Quenched free energy of a disordered hard-core gas on a chain

No two neighbouring sites of an infinite chain may both be occupied. A step adds a site, with weight u if occupied or v if empty. Steps are independently of type A with (u, v) = (1, 4), B with (u, v) = (4, 1) or C with (u, v) = (1, 1), with probabilities 1/2, 1/4 and 1/4. Bound γ = lim ⟨ln Z⟩/N = −βf per step.

Bounds are rounded outwards (lower ones down, upper ones up), and the gaps between them come from the printed numbers.

The state is the last site, empty or occupied. From the old state (row) to the new (column), the transfer matrices are A = [4 1; 4 0], B = [1 4; 1 0] and C = [1 1; 1 0].

By Jensen, averaging Z itself bounds γ from above: (1/2)A + (1/4)B + (1/4)C = [10 7; 10 0]/4 has the characteristic polynomial 8λ² − 20λ − 35 and top eigenvalue (5 + √95)/4 ≈ 3.6867, so γ ≤ 1.3048. Multiplying each type's matrix by some c > 0 only adds ⟨ln c⟩ to γ, but can improve this annealed bound (Morita). Annealing shifts the types' frequencies to 0.675, 0.215 and 0.110, and c = (3, 5, 9) counters that. It gives [38 35; 38 0]/4, with eigenvalue (19 + √1691)/4 ≈ 15.0304, and subtracting (1/2) ln 3 + (1/4) ln 5 + (1/4) ln 9 leaves γ ≤ 1.2092. Such weights on runs of 2 and 3 steps give 1.20530 and 1.204875. From below, ln Z is convex in the entries' logarithms, so each entry may be replaced by its geometric mean: [2 1.4142; 2 0] has eigenvalue 2.9566, and γ ≥ 1.0840.

End the product of matrices with the column e = (3, 2), which doesn't change γ. A step M after the k steps W multiplies Z by a weighted mean of the ratios of WMe's components to We's, whatever came earlier. So the mean logarithms of the least and greatest ratio bound γ.
k = 0: Ae = (14, 12): 14/3 to 6; Be = (11, 3): 3/2 to 11/3; Ce = (5, 3): 3/2 to 5/3. So (1/2) ln(14/3) + (1/2) ln(3/2) ≤ γ ≤ (1/2) ln 6 + (1/4) ln(11/3) + (1/4) ln(5/3), or 0.972 ≤ γ ≤ 1.349.
k = 1: AAe = (68, 56): 14/3 to 34/7; ABe = (47, 44): 47/14 to 11/3; ACe = (23, 20): 23/14 to 5/3; BAe = (62, 14): 14/3 to 62/11; BBe = (23, 11): 23/11 to 11/3; BCe = (17, 5): 17/11 to 5/3; CAe = (26, 14): 14/3 to 26/5; CBe = (14, 11): 14/5 to 11/3; CCe = (8, 5): 8/5 to 5/3. So 1.150 ≤ γ ≤ 1.270.
k = 2: AAAe = (328, 272): 82/17 to 34/7; AABe = (232, 188): 47/14 to 58/17; AACe = (112, 92): 23/14 to 28/17; ABAe = (262, 248): 262/47 to 62/11; ABBe = (103, 92): 23/11 to 103/47; ABCe = (73, 68): 17/11 to 73/47; ACAe = (118, 104): 118/23 to 26/5; ACBe = (67, 56): 14/5 to 67/23; ACCe = (37, 32): 8/5 to 37/23; BAAe = (292, 68): 146/31 to 34/7; BABe = (223, 47): 47/14 to 223/62; BACe = (103, 23): 23/14 to 103/62; BBAe = (118, 62): 118/23 to 62/11; BBBe = (67, 23): 23/11 to 67/23; BBCe = (37, 17): 17/11 to 37/23; BCAe = (82, 26): 82/17 to 26/5; BCBe = (58, 14): 14/5 to 58/17; BCCe = (28, 8): 8/5 to 28/17; CAAe = (124, 68): 62/13 to 34/7; CABe = (91, 47): 47/14 to 7/2; CACe = (43, 23): 23/14 to 43/26; CBAe = (76, 62): 38/7 to 62/11; CBBe = (34, 23): 23/11 to 17/7; CBCe = (22, 17): 17/11 to 11/7; CCAe = (40, 26): 5 to 26/5; CCBe = (25, 14): 14/5 to 25/8; CCCe = (13, 8): 8/5 to 13/8. So 1.184 ≤ γ ≤ 1.220.

Gaps are relative to the plain annealed bound's excess over the last row's midpoint, 0.1000.
k | sequences | γ ≥ | γ ≤ | gap | time
2 | 27 | 1.184 | 1.220 | 36% | <0.01 s
3 | 81 | 1.200 | 1.211 | 11% | <0.01 s
4 | 243 | 1.2030 | 1.2062 | 3.2% | <0.01 s
5 | 729 | 1.20440 | 1.20536 | 0.96% | <0.01 s
6 | 2,187 | 1.20465 | 1.20494 | 0.29% | 0.01 s
7 | 6,561 | 1.204776 | 1.204862 | 0.086% | 0.03 s
8 | 19,683 | 1.204798 | 1.204825 | 0.027% | 0.1 s
10 | 177,147 | 1.2048119 | 1.2048143 | 0.0024% | 1 s

The periodic chain ABCA = [104 21; 96 20] grows at 1.2040 per step, below γ. Long pure stretches, with eigenvalues 2 + 2√2, (1 + √17)/2 and (1 + √5)/2, give 1.1427, below γ.